Lowest level of a hexomino with free, attractive and hard walls

· · A B
C D E ·
F · · ·

In the union of these 6 unit squares, a particle has the energy ∫|∇ψ|² + ∮αψ², so that ∂ψ/∂n + αψ = 0 on the boundary. Here α = ∞ (hard, ψ = 0) along the right of E; α = −1.5 along the right of F, the top of CD and the right of B; and α = 0 (free, or Neumann) on every other wall. Bound the lowest eigenvalue λ, in the continuum, and decide its sign. How does λ respond to a change of one wall?

Bounds are rounded outwards (lower ones down, upper ones up). Gaps come from the printed numbers.

Along a straight run of squares, the energy per unit probability is at least the lowest level of an interval with the same length and end coefficients.

direction | runs | length | α at the ends | level ≥
along x | AB | 2 | −1.5, 0 | −2.272
along x | CDE | 3 | 0, ∞ | 0.274
along x | F | 1 | −1.5, 0 | −2.631
along y | AE | 2 | 0, 0 | 0
along y | B | 1 | 0, 0 | 0
along y | CF | 2 | −1.5, 0 | −2.272
along y | D | 1 | −1.5, 0 | −2.631

No square's two runs are cheaper than F's, so slicing gives λ ≥ −4.903.

From above, try a piecewise bilinear ψ with these corner values:

 ·  ·  1  4 14
20 15  4  0 15
 6  7  3  0  ·
 4 11  ·  ·  ·

Summed over A to F, ∫|∇ψ|² = (52 + 976 + 786 + 508 + 76 + 138)/6 = 1268/3 and ∫ψ² = (196 + 2932 + 5568 + 2134 + 148 + 1824)/36 = 6401/18. The integral of ψ² is 2104/3 where α = −1.5. So λ ≤ −11328/6401 ≤ −1.769.

Hersch's method gives each shared edge its own number p, and adds p∫ψ² over that edge to the energy on one side and −p∫ψ² on the other, which changes nothing in total. Each square then separates into intervals with these Robin coefficients at their ends (α at walls), and λ is at least the lowest square's level. The table gives each interval's two coefficients and its ground state, with rounded constants and coordinates measured within the square, and adds up the exact levels, each rounded down.

square | x ends: ground state | y ends: ground state | level ≥
A | (0, −1): cosh(1.20x) | (−0.7, 0): cosh(0.948(1−y)) | −1.440 − 0.898 = −2.338
B | (1, −1.5): cosh(1.53x + 0.78) | (0, 0): 1 | −2.341
C | (0, 0.5): cos(0.653x) | (−0.3, −1.5): cosh(1.66y − 0.18) | 0.426 − 2.768 = −2.342
D | (−0.5, 1.8): sin(0.527(1−x) + 0.28) | (0, −1.5): cosh(1.62y) | 0.277 − 2.631 = −2.354
E | (−1.8, ∞): sinh(1.68(1−x)) | (0, 0.7): cos(0.751y) | −2.819 + 0.563 = −2.256
F | (0, −1.5): cosh(1.62x) | (0, 0.3): cos(0.522y) | −2.631 + 0.272 = −2.359

Hence λ ≥ −2.359, set by F. Subdividing tightens this. Each row below uses the optimal p on its grid for the lower bound, and Rayleigh–Ritz with piecewise biquadratic functions for the upper one. The best trial state's kinetic energy is 1.70. Graded parts grow as 1:3:5:… from both ends.

parts per side | numbers p | functions | lower | upper | gap/kinetic energy | time
1 | 5 | 36 | −2.347 | −2.212 | 7.9% | 7 ms
2 equal | 34 | 120 | −2.292 | −2.237 | 3.2% | 10 ms
4 graded | 164 | 432 | −2.263 | −2.245 | 1.1% | 30 ms
8 graded | 712 | 1632 | −2.2524 | −2.2476 | 0.28% | 80 ms
16 graded | 2960 | 6336 | −2.2494 | −2.2480 | 0.082% | 0.3 s

The attraction pulls λ below zero, which the bilinear trial state is the first to prove.

With a single wall changed, the same two methods give these enclosures of λ, for seven of the ten walls.

wall | α | lower | upper
right of E | ∞ → 0 | −2.274 | −2.272
right of B | −1.5 → 0 | −2.247 | −2.244
top of CD | −1.5 → 0 | −2.147 | −2.134
right of F | −1.5 → 0 | −2.150 | −2.137
left of A | 0 → ∞ | −2.217 | −2.208
bottom of B | 0 → ∞ | −2.247 | −2.244
bottom of F | 0 → ∞ | −2.151 | −2.138